Ising three-leg ladder, with J₁, J₂, J₃, J₄, J₅, J₆ and h

Each cell of an infinite three-leg ladder has spins a, b and c, each ±1. A prime marks a spin of the previous cell. The energy is the sum over cells of w = J₁(ab + bc) + J₂(aa′ + cc′) + J₃bb′ + J₄(ab′ + bc′) + J₅ac + J₆(aba′b′ + bcb′c′) − h(a + b + c). Bound the least energy per cell, E₀, over all sequences, for (J₁, J₂, J₃, J₄, J₅, J₆, h) = (8, 3, 5, 2, 6, 1, 6), (3, 3, 2, 2, −1, 1, 3) and (−2, 2, 2, −2, 2, 2, 1).

A sequence is a walk v → v′ on 8 states, the last cell, and w(x) is the cost of appending x. For any function u, u(v′) − u(v) telescopes, so E₀ ≥ min [w + u(v′) − u(v)] over all steps. Any cycle's mean cost is an upper bound, and the best u reaches the minimum mean cycle.

For (8, 3, 5, 2, 6, 1, 6), no step is cheaper than appending −++ to +−−, so E₀ ≥ −6 − 5 − 6 + 2 − 6 = −21. Howard's policy iteration chooses one step p from each state, at first the cheapest. It keeps the best cycle, reroutes the states that miss it, and solves u(v) = w − (cycle mean) + u(v′) along p. The next round takes the steps of least w + u(v′). The table gives each round's p, after rerouting, and its u.

v | w(+++) | w(++−) | w(+−+) | w(+−−) | w(−++) | w(−+−) | w(−−+) | w(−−−) | p₁ | u₁
+++ | 21 | −3 | −17 | −5 | −7 | −7 | −9 | 27 | +−+ | 4
++− | 9 | 1 | −17 | 3 | −19 | −3 | −9 | 35 | −++ | 0
+−+ | 3 | −17 | −7 | 1 | −13 | −9 | 5 | 37 | ++− | 2
+−− | −5 | −17 | −11 | 13 | −21 | −9 | 1 | 49 | −++ | −2
−++ | 13 | −11 | −21 | −9 | 1 | 1 | −5 | 31 | +−+ | 0
−+− | 1 | −7 | −21 | −1 | −11 | 5 | −5 | 39 | +−+ | 0
−−+ | −1 | −21 | −15 | −7 | −9 | −5 | 13 | 45 | ++− | −2
−−− | −9 | −21 | −19 | 5 | −17 | −5 | 9 | 57 | ++− | −2

Round 1: repeating (−++ +−+ ++−) gives E₀ ≤ −19. Take u = u₁. Then no excess Δ = w + u(v′) − u(v) + 19 is negative:

v | u | Δ(+++) | Δ(++−) | Δ(+−+) | Δ(+−−) | Δ(−++) | Δ(−+−) | Δ(−−+) | Δ(−−−)
+++ | 4 | 40 | 12 | 0 | 8 | 8 | 8 | 4 | 40
++− | 0 | 32 | 20 | 4 | 20 | 0 | 16 | 8 | 52
+−+ | 2 | 24 | 0 | 12 | 16 | 4 | 8 | 20 | 52
+−− | −2 | 20 | 4 | 12 | 32 | 0 | 12 | 20 | 68
−++ | 0 | 36 | 8 | 0 | 8 | 20 | 20 | 12 | 48
−+− | 0 | 24 | 12 | 0 | 16 | 8 | 24 | 12 | 56
−−+ | −2 | 24 | 0 | 8 | 12 | 12 | 16 | 32 | 64
−−− | −2 | 16 | 0 | 4 | 24 | 4 | 16 | 28 | 76

Δ vanishes along +−+ → ++− → −++ → +−+, which repeats (++− −++ +−+), so E₀ = (−2J₁ − 2J₂ − J₃ − 2J₄ − J₅ − 2J₆ − 3h)/3 = −19. No other cycle ties. A cheapest fault, …(++− −++ +−+) ++− +−+ (++− −++ +−+)…, pays 4 on ++− → +−+. Now vary h ≥ 0 alone. As E₀ is concave, certificates at the crossings and limits (not shown) prove the whole table.

a ground state | E₀ | range
(++− −−+) | −15 | 0 ≤ h ≤ 2
(++− −++ +−+) | −13 − h | 2 ≤ h ≤ 18
(+++ +−+) | 5 − 2h | 18 ≤ h ≤ 34
(+++) | 39 − 3h | h ≥ 34

For (3, 3, 2, 2, −1, 1, 3), no step is cheaper than appending +−+ to −−−, so E₀ ≥ −6 − 6 + 2 − 1 − 2 − 3 = −16.

v | w(+++) | w(++−) | w(+−+) | w(+−−) | w(−++) | w(−+−) | w(−−+) | w(−−−) | p₁ | u₁ | p₂ | u₂ | p₃ | u₃ | p₄ | u₄
+++ | 10 | 4 | −8 | 2 | 0 | −10 | −2 | 4 | −+− | −4 | −+− | 0 | −+− | 0 | −+− | 0
++− | −2 | 8 | −8 | 10 | −12 | −6 | −2 | 12 | −++ | −6 | −+− | 4 | −+− | 4 | −++ | 0
+−+ | −2 | −4 | −4 | 2 | 0 | −6 | 6 | 8 | −+− | 0 | ++− | 10 | −+− | 4 | −+− | 4
+−− | −10 | −4 | −8 | 14 | −8 | −6 | 2 | 20 | +++ | −5 | +++ | 0 | +++ | 0 | +++ | 0
−++ | 2 | −4 | −12 | −2 | 8 | −2 | 2 | 8 | +−+ | −3 | +−+ | 8 | +−+ | 2 | +−+ | 2
−+− | −10 | 0 | −12 | 6 | −4 | 2 | 2 | 16 | +−+ | −3 | +++ | 0 | +++ | 0 | +++ | 0
−−+ | −6 | −8 | −12 | −6 | 4 | −2 | 14 | 16 | +−+ | −3 | ++− | 6 | +++ | 4 | +−+ | 2
−−− | −14 | −8 | −16 | 6 | −4 | −2 | 10 | 28 | +−+ | −7 | +++ | −4 | +++ | −4 | +++ | −4

Gaps are relative to the full range of the energy per cell, from the minimum to the maximum mean cycle, 38.
Round 1: repeating (−+− +−+) gives E₀ ≤ −9. A worst step, −+− → +++, gives E₀ ≥ −10 − 4 + 3 = −11, a gap of 5.3%.
Round 2: repeating (−+− +++) gives E₀ ≤ −10. The worst step, +−+ → −+−, gives E₀ ≥ −6 − 10 = −16, a gap of 16%.
Round 3: repeating (−+− +++) gives E₀ ≤ −10. The worst step, ++− → −++, gives E₀ ≥ −12 + 2 − 4 = −14, a gap of 11%.
Round 4: repeating (−+− +++) gives E₀ ≤ −10. Take u = u₄. Then no excess Δ = w + u(v′) − u(v) + 10 is negative:

v | u | Δ(+++) | Δ(++−) | Δ(+−+) | Δ(+−−) | Δ(−++) | Δ(−+−) | Δ(−−+) | Δ(−−−)
+++ | 0 | 20 | 14 | 6 | 12 | 12 | 0 | 10 | 10
++− | 0 | 8 | 18 | 6 | 20 | 0 | 4 | 10 | 18
+−+ | 4 | 4 | 2 | 6 | 8 | 8 | 0 | 14 | 10
+−− | 0 | 0 | 6 | 6 | 24 | 4 | 4 | 14 | 26
−++ | 2 | 10 | 4 | 0 | 6 | 18 | 6 | 12 | 12
−+− | 0 | 0 | 10 | 2 | 16 | 8 | 12 | 14 | 22
−−+ | 2 | 2 | 0 | 0 | 2 | 14 | 6 | 24 | 20
−−− | −4 | 0 | 6 | 2 | 20 | 12 | 12 | 26 | 38

Δ vanishes along −+− → +++ → −+−, which repeats (+++ −+−), so E₀ = J₃ + J₅ − 2J₂ − 2J₆ − h = −10. No other cycle ties. A cheapest fault, …(+++ −+−) +−+ −+− (+++ −+−)…, pays 2 on −+− → +−+. Now vary h ≥ 0 alone.

a ground state | E₀ | range
(+−+ −+−) | −9 | 0 ≤ h ≤ 2
(+++ −+−) | −7 − h | 2 ≤ h ≤ 8
(+++ +−+) | 1 − 2h | 8 ≤ h ≤ 18
(+++) | 19 − 3h | h ≥ 18

For (−2, 2, 2, −2, 2, 2, 1), no step is cheaper than appending ++− to −++, so E₀ ≥ −4 + 2 − 4 − 2 − 4 − 1 = −13.

v | w(+++) | w(++−) | w(+−+) | w(+−−) | w(−++) | w(−+−) | w(−−+) | w(−−−) | p₁ | u₁ | p₂ | u₂
+++ | 1 | −5 | 3 | −3 | −1 | 1 | 1 | 3 | ++− | 5 | +−− | 4
++− | −3 | 7 | −1 | −7 | −5 | 13 | −3 | −1 | +−− | 0 | +−− | 0
+−+ | −7 | −5 | 19 | 5 | −9 | 1 | 1 | −5 | −++ | −2 | −++ | −2
+−− | −3 | −1 | 7 | 9 | −5 | 5 | −11 | −1 | −−+ | −3 | −−+ | −3
−++ | −7 | −13 | 3 | −3 | 7 | 9 | 1 | 3 | ++− | −3 | ++− | −3
−+− | −11 | −1 | −1 | −7 | 3 | 21 | −3 | −1 | +++ | 4 | +−− | 0
−−+ | −7 | −5 | 11 | −3 | −9 | 1 | 9 | 3 | −++ | −2 | −++ | −2
−−− | −3 | −1 | −1 | 1 | −5 | 5 | −3 | 7 | −++ | 2 | −++ | 2

Gaps are relative to the full range, 31.
Round 1: repeating (+−− −−+ −++ ++−) gives E₀ ≤ −10. The worst step, −+− → +−−, gives E₀ ≥ −7 − 3 − 4 = −14, a gap of 13%.
Round 2: repeating (+−− −−+ −++ ++−) gives E₀ ≤ −10. Take u = u₂. Then no excess Δ = w + u(v′) − u(v) + 10 is negative:

v | u | Δ(+++) | Δ(++−) | Δ(+−+) | Δ(+−−) | Δ(−++) | Δ(−+−) | Δ(−−+) | Δ(−−−)
+++ | 4 | 11 | 1 | 7 | 0 | 2 | 7 | 5 | 11
++− | 0 | 11 | 17 | 7 | 0 | 2 | 23 | 5 | 11
+−+ | −2 | 9 | 7 | 29 | 14 | 0 | 13 | 11 | 9
+−− | −3 | 14 | 12 | 18 | 19 | 5 | 18 | 0 | 14
−++ | −3 | 10 | 0 | 14 | 7 | 17 | 22 | 12 | 18
−+− | 0 | 3 | 9 | 7 | 0 | 10 | 31 | 5 | 11
−−+ | −2 | 9 | 7 | 21 | 6 | 0 | 13 | 19 | 17
−−− | 2 | 9 | 7 | 5 | 6 | 0 | 13 | 3 | 17

Δ vanishes along −++ → ++− → +−− → −−+ → −++, which repeats (++− +−− −−+ −++), so E₀ = 2J₄ − J₅ − 2J₆ = −10. No other cycle ties. A cheapest fault, …(++− +−− −−+ −++) ++− −++ (++− +−− −−+ −++)…, pays 2 on ++− → −++. Now vary h ≥ 0 alone.

a ground state | E₀ | range
(++− +−− −−+ −++) | −10 | 0 ≤ h ≤ 2
(++− −++) | −8 − h | 2 ≤ h ≤ 6
(+++) | 4 − 3h | h ≥ 6